Interstitial ordering on the fcc lattice, with a hard core, V₂ and V₄

The infinite fcc lattice consists of the integer points (x, y, z) with x + y + z even, with metric R² = x² + y² + z². Each site has an occupation n = 0 or 1, and H = Σ V nᵢnⱼ, counting each pair once, with couplings labelled by symmetry class. No two particles may form a pair of class 1. The particles model guest atoms in the octahedral holes of an fcc host, ignoring any lower symmetry of the host.

class | R² | example | pairs per site
1 | 2 | (0,0,0) to (1,1,0) | 6
2 | 4 | (0,0,0) to (2,0,0) | 3
4 | 8 | (0,0,0) to (2,2,0) | 6

Bound the least energy per site E₀ at each filling θ from 0 to close packing, for (V₂, V₄) = (−8, 5), (20, −19), (5, −1), (10, 1) and (4, 3).

With spatial averages θ = ⟨n⟩ and P = ⟨nᵢnⱼ⟩, the energy per site is E = 3V₂P₂ + 6V₄P₄. An inequality that holds in every state of a small cluster can be averaged over all the cluster's symmetry images. That makes it a linear constraint on these moments in any configuration, periodic or not. Below, a, b, c, … are the values on a cluster's sites, in order, and brackets give the classes of their pairs. Coexisting domains of two structures attain the chord between their points (θ, E). Kanamori's method proves a chord to be E₀ by writing E minus the chord as a sum of nonnegative terms.

For (−8, 5), E = −24P₂ + 30P₄. A search of periodic cells suggests these structures, with moments (θ, P₂, P₄):
I: the empty lattice; (0, 0, 0); E = 0
II: particles only where 2x + z ≡ 0 mod 5 (5-site cell); (1/5, 1/15, 0); E = −8/5
III: particles only where 2x + z ≡ 0 mod 4 (4-site cell); (1/4, 1/6, 1/12); E = −3/2

On the tetrahedron a (0,0,0), b (2,0,0), c (0,2,0), d (0,0,2) [ab, ac, ad in class 2; bc, bd, cd in 4], the integer N = b+c+d−a has ⟨N⟩ = 2θ and ⟨N²⟩ = 4θ − 6P₂ + 6P₄, so N(N−1) ≥ 0 gives L₁ = θ − 3P₂ + 3P₄ ≥ 0.
Chord I–II is exact, as E + 8θ = 8L₁ + 6P₄ ≥ 0.
On the regular octahedron a (1,0,−1), b (1,−1,0), c (0,0,0), d (2,0,0), e (1,1,0), f (1,0,1) [ab, ac, ad, ae, bc, bd, bf, ce, cf, de, df, ef excluded; af, be, cd in 2], N = a+b+c+d+e+f has ⟨N⟩ = 6θ and ⟨N²⟩ = 6θ + 6P₂, so (N−1)(N−2) ≥ 0 gives L₂ = 1 − 6θ + 3P₂ ≥ 0.
Chord II–III is exact, as E − (2θ − 2) = 10L₁ + 2L₂ ≥ 0.
On the regular tetrahedron a (0,0,0), b (1,1,0), c (1,0,1), d (0,1,1) [all pairs excluded], only one particle fits, so L₃ = 1 − 4θ ≥ 0.
Also 1/4 − θ = (1/4)L₃, so III is close-packed.

So at chemical potential μ the ground state has θ = 1/5 for −8 < μ < 2. A linear program at fixed θ also bounds E₀, starting from the range that the one-site moment leaves each term alone (Fréchet's inequalities). The table gives its bound at the θ of II and III as larger clusters are admitted, and the worst gap there, relative to |E| = 8/5 of II.

θ | 1/5 | 1/4 | gap
each term alone (Fréchet) | −24/5 | −6 | 281%
plus L on ≤ 4 sites | −8/5 | −2 | 31%
plus L on ≤ 6 sites | −8/5 | −3/2 | 0

For (20, −19), E = 60P₂ − 114P₄. The candidates are:
I: θ = 0, E = 0
IV: particles only at (0,0,0), with periods (2,2,0), (2,0,2), (0,2,2) (8-site cell); (1/8, 0, 1/8); E = −57/4
V: particles only at (0,0,0), with periods (2,0,0), (0,2,0), (0,0,2) (4-site cell); (1/4, 1/4, 1/4); E = −27/2

On (0,0,0), (2,2,0) [in class 4], L₄ = ⟨b(1−a)⟩ = θ − P₄ ≥ 0.
Chord I–IV is exact, as E + 114θ = 114L₄ + 60P₂ ≥ 0.
On a (0,0,0), b (2,0,0), c (1,1,0), d (0,2,0), e (1,0,1), f (0,1,1), g (2,1,1), k (1,2,1), l (1,1,2), add these lines, whose means follow the arrows:
  2(b + d) − 2(a + c + e + f + g + k + l) → −10θ
  2(cl + ek + fg) + ab + ad → 8P₂
  −6bd → −6P₄
  2(ag + ak + al) + bl + dl − 2(bf + bk + de + dg) → 0, in a further class 3, with R² = 6
Over 32 allowed states the least sum is −2, so L₅ = 1 − 5θ + 4P₂ − 3P₄ ≥ 0.
Chord IV–V is exact, as E − (6θ − 15) = 69L₄ + 15L₅ ≥ 0.
So θ = 1/8 for −114 < μ < 6.

For (5, −1), E = 15P₂ − 6P₄. The candidates are:
I: θ = 0, E = 0
IV: θ = 1/8, E = −3/4
VI: particles only where 3x + 5y − z ≡ 0 mod 12 (6-site cell); (1/6, 0, 1/36); E = −1/6
III: θ = 1/4, E = 2

Chord I–IV is exact, as E + 6θ = 6L₄ + 15P₂ ≥ 0.
On a (1,0,−1), b (0,1,−1), c (0,0,0), d (2,0,0), e (1,1,0), f (0,2,0), g (2,2,0), k (1,0,1), l (0,1,1), m (2,1,1), o (1,2,1), p (0,0,2), r (1,1,2), add:
  3(a + b) − (d + f) − 2(g + m + o) − 3(c + p) − 5(e + k + l + r) → −28θ
  8(ko + lm) + 5er + 3cp + dg + fg − 3(ak + bl) → 20P₂
  −6(ao + bm) → −12P₄
  3(cr + ep) + 2(gk + gl + gr) + dl + do + dr + fk + fm + fr − 3(al + bk) − 6(am + bo) → 0, in class 3
  3(ap + bp) − 3(ar + br) → 0, in a further class 5, with R² = 10
Over 129 allowed states the least sum is −5, so L₆ = 5 − 28θ + 20P₂ − 12P₄ ≥ 0.
Chord IV–VI is exact, as E − (14θ − 5/2) = (1/2)L₆ + 5P₂ ≥ 0.
On a (0,0,0), b (2,0,0), c (1,1,0), d (3,1,0), e (1,0,1), f (3,0,1), g (0,1,1), k (2,1,1), l (1,2,1), m (1,1,2), o (0,2,2), add:
  3(d + f) − 3(a + b) − 4(l + m + o) − 7(c + e + g + k) → −40θ
  10(cm + el) + 7gk + 3ab − 3(cd + ef) → 24P₂
  −6(dm + fl) → −12P₄
  4(co + eo + ko) + 3(ak + bg) − 3(cf + de) − 6(dl + fm) → 0, in class 3
  3(ad + af) − 3(dg + fg) → 0, in class 5
Over 59 allowed states the least sum is −7, so L₇ = 7 − 40θ + 24P₂ − 12P₄ ≥ 0.
Chord VI–III is exact, as E − (26θ − 9/2) = L₂ + (1/2)L₇ ≥ 0.
So θ = 1/8 for −6 < μ < 14 and θ = 1/6 for 14 < μ < 26. At θ = 1/4 the linear program's bound, with Fréchet's inequalities always kept, drops from 2 to 11/6 without L₇. No other single L matters there.

For (10, 1), E = 30P₂ + 6P₄. The candidates are:
I: θ = 0, E = 0
VII: particles only where 3x − 2y − z ≡ 0 mod 7 (7-site cell); (1/7, 0, 0); E = 0
VI: θ = 1/6, E = 1/6
II: θ = 1/5, E = 2
III: θ = 1/4, E = 11/2

Chord I–VII is exact, as E = 30P₂ + 6P₄ ≥ 0.
On a (0,0,0), b (2,0,0), c (1,1,0), d (0,2,0), e (2,2,0), f (1,0,1), g (0,1,1), k (2,1,1), l (1,2,1), m (0,0,2), o (2,0,2), p (1,1,2), r (0,2,2), s (2,2,2), add:
  −(a + b + c + d + e + f + g + k + l + m + o + p + r + s) → −14θ
  ab + ad + am + be + bo + de + dr + es + mo + mr + os + rs → 12P₂
  ae + ao + ar + bd + bm + bs + dm + ds + eo + er + ms + or → 12P₄
Over 355 allowed states the least sum is −2, so L₈ = 1 − 7θ + 6P₂ + 6P₄ ≥ 0.
Chord VII–VI is exact, as E − (7θ − 1) = L₈ + 24P₂ ≥ 0.
Chord VI–II is exact, as E − (55θ − 9) = 8L₂ + L₈ ≥ 0.
Chord II–III is exact, as E − (70θ − 12) = 2L₁ + 12L₂ ≥ 0.
So θ = 1/7 for 0 < μ < 7, θ = 1/6 for 7 < μ < 55 and θ = 1/5 for 55 < μ < 70. At θ = 1/4 the linear program's bound drops from 11/2 to 5 without L₁. No other single L matters there.

For (4, 3), E = 12P₂ + 18P₄. The candidates are:
I: θ = 0, E = 0
VII: θ = 1/7, E = 0
II: θ = 1/5, E = 4/5
III: θ = 1/4, E = 7/2

Chord I–VII is exact, as E = 12P₂ + 18P₄ ≥ 0.
Chord VII–II is exact, as E − (14θ − 2) = 2L₈ + 6P₄ ≥ 0.
Chord II–III is exact, as E − (54θ − 10) = 6L₁ + 10L₂ ≥ 0.
So θ = 1/7 for 0 < μ < 14 and θ = 1/5 for 14 < μ < 54. At θ = 1/4 the linear program's bound drops from 7/2 to 2 without L₁. No other single L matters there.

The searches whose results were kept took 0.4 s, with candidate clusters and inequalities already listed.